Critical couplings of the truncated Coulomb potential, from Birman–Schwinger traces

In the continuum in three dimensions, H = −∇² − g v(r) (ħ = 1, mass ½), with v(r) = 1/r for r < 1 and v = 0 beyond. Bound states with ℓ = 0 appear at couplings g₁ < g₂ < …. Bound the first two from the sums Tₙ = Σⱼ gⱼ⁻ⁿ, then repeat for ℓ = 1 and for ℓ = 2.

Bounds are rounded outwards (lower ones down, upper ones up). Percentages come from the printed numbers.

At zero energy the radial function is f, with f″ + 2f′/r = −g v f and f(0) = 1. It joins 1/r at r = 1 when the Jost function D(g) = f(1) + f′(1) vanishes. In f = Σ(−g)ⁿfₙ, with f₀ = 1, the step from v fₙ to fₙ₊₁ turns r^p into r^(p+2)/((p + 2)(p + 3)). With D = Σ(−g)ⁿdₙ, so that dₙ₊₁ = ∫₀¹ r v fₙ dr:

v f₀ = 1/r
f₁ = r/2
d₁ = 1
v f₁ = 1/2
f₂ = r²/12
d₂ = 1/4 = 0.25
v f₂ = r/12
f₃ = r³/144
d₃ = 1/36 ≈ 0.02777778
v f₃ = r²/144
f₄ = r⁴/2880
d₄ = 1/576 ≈ 0.001736111
d₅ = 1/14400

Decimals are shown rounded, and later steps use unrounded values. D is the determinant Π(1 − g/gⱼ) of a positive kernel, so T₁ = d₁, T₂ = d₁T₁ − 2d₂, and so on by Newton's identities:

T₂ = 1 − 1/2 = 1/2 = 0.5
T₃ = 1/2 − 1/4 + 1/12 = 1/3 ≈ 0.3333333
T₄ = 1/3 − 1/8 + 1/36 − 1/144 = 11/48 ≈ 0.2291667
T₅ ≈ 0.1583333

Positivity means Tₙ^(−1/n) < g₁ < Tₙ₋₁/Tₙ. By Bonferroni's inequalities, the first zero of D cut off at order n is a lower bound for odd n and an upper one for even n. A validated node count gives 1.4457964 < g₁ < 1.4457965, and brackets give each printed bound's relative error, from the middle of that interval.

n | Tₙ^(−1/n) | Tₙ₋₁/Tₙ | zero at order n
1 | 1.00 (31%) | none | 1.00 (31%)
2 | 1.414 (2.2%) | 2.00 (38%) | 2.00 (38%)
3 | 1.4422 (0.25%) | 1.500 (3.7%) | 1.429 (1.2%)
4 | 1.44531 (0.034%) | 1.4546 (0.61%) | 1.44678 (0.068%)
5 | 1.445724 (0.0050%) | 1.4474 (0.11%) | 1.445756 (0.0028%)

Four traces also define a 2×2 Ritz problem, (T₁ − gT₂)(T₃ − gT₄) = (T₂ − gT₃)², or g² − 18g + 24 = 0. Its roots G₁ ≈ 1.450166 and G₂ ≈ 16.550 give g₁ ≤ 1.4502, 2.0 times closer than T₃/T₄, and g₂ ≤ 16.55. Taking G₂⁻⁴ ≈ 0.0000133 out of T₄ raises that trace's bound from 1.445313 to g₁ ≥ 1.445334, which removes 4.3% of its error. Taking G₁⁻² ≈ 0.47552 out of T₂ gives g₂ ≥ 6.39, which is 16% below the node count's g₂ ≈ 7.6178.

For ℓ = 1, the divisor is (p + 2)(p + 5) and D = f(1) + f′(1)/3:
v f₀ = 1/r
f₁ = r/4
d₁ = 1/3 ≈ 0.3333333
v f₁ = 1/4
f₂ = r²/40
d₂ = 1/24 ≈ 0.04166667
v f₂ = r/40
f₃ = r³/720
d₃ = 1/360 ≈ 0.002777778
v f₃ = r²/720
f₄ = r⁴/20160
d₄ = 1/8640 ≈ 0.0001157407
T₂ = 1/9 − 1/12 = 1/36 ≈ 0.02777778
T₃ = 1/108 − 1/72 + 1/120 = 1/270 ≈ 0.003703704
T₄ = 1/810 − 1/864 + 1/1080 − 1/2160 = 7/12960 ≈ 0.0005401235
Then g² − 60g + 360 = 0, so 6.559 ≤ g₁ ≤ 6.77 and, from T₂, 13.0 ≤ g₂ ≤ 53.3.

For ℓ = 2, the divisor is (p + 2)(p + 7) and D = f(1) + f′(1)/5:
v f₀ = 1/r
f₁ = r/6
d₁ = 1/5 = 0.2
v f₁ = 1/6
f₂ = r²/84
d₂ = 1/60 ≈ 0.01666667
v f₂ = r/84
f₃ = r³/2016
d₃ = 1/1260 ≈ 0.0007936508
v f₃ = r²/2016
f₄ = r⁴/72576
d₄ = 1/40320 ≈ 0.00002480159
T₂ = 1/25 − 1/30 = 1/150 ≈ 0.006666667
T₃ = 1/750 − 1/300 + 1/420 = 1/2625 ≈ 0.0003809524
T₄ = 1/13125 − 1/9000 + 1/6300 − 1/10080 = 31/1260000 ≈ 0.00002460317
Then g² − 126g + 1680 = 0, so 14.19 ≤ g₁ ≤ 15.16 and, from T₃, 22.0 ≤ g₂ ≤ 110.9.

In these two cases node counts give g₁ ≈ 6.5937 and 14.396, and g₂ ≈ 17.712 and 30.607, so g₂/g₁ goes from 5.27 to 2.69 and 2.13. Bargmann's 1/T₁ now falls short of g₁ by 55% and 65%, and T₂^(−1/2) by 9.0% and 15%. These intervals don't order the second ℓ = 0 level and the first ℓ = 2 level, which the node count puts at g ≈ 7.6178 and 14.396.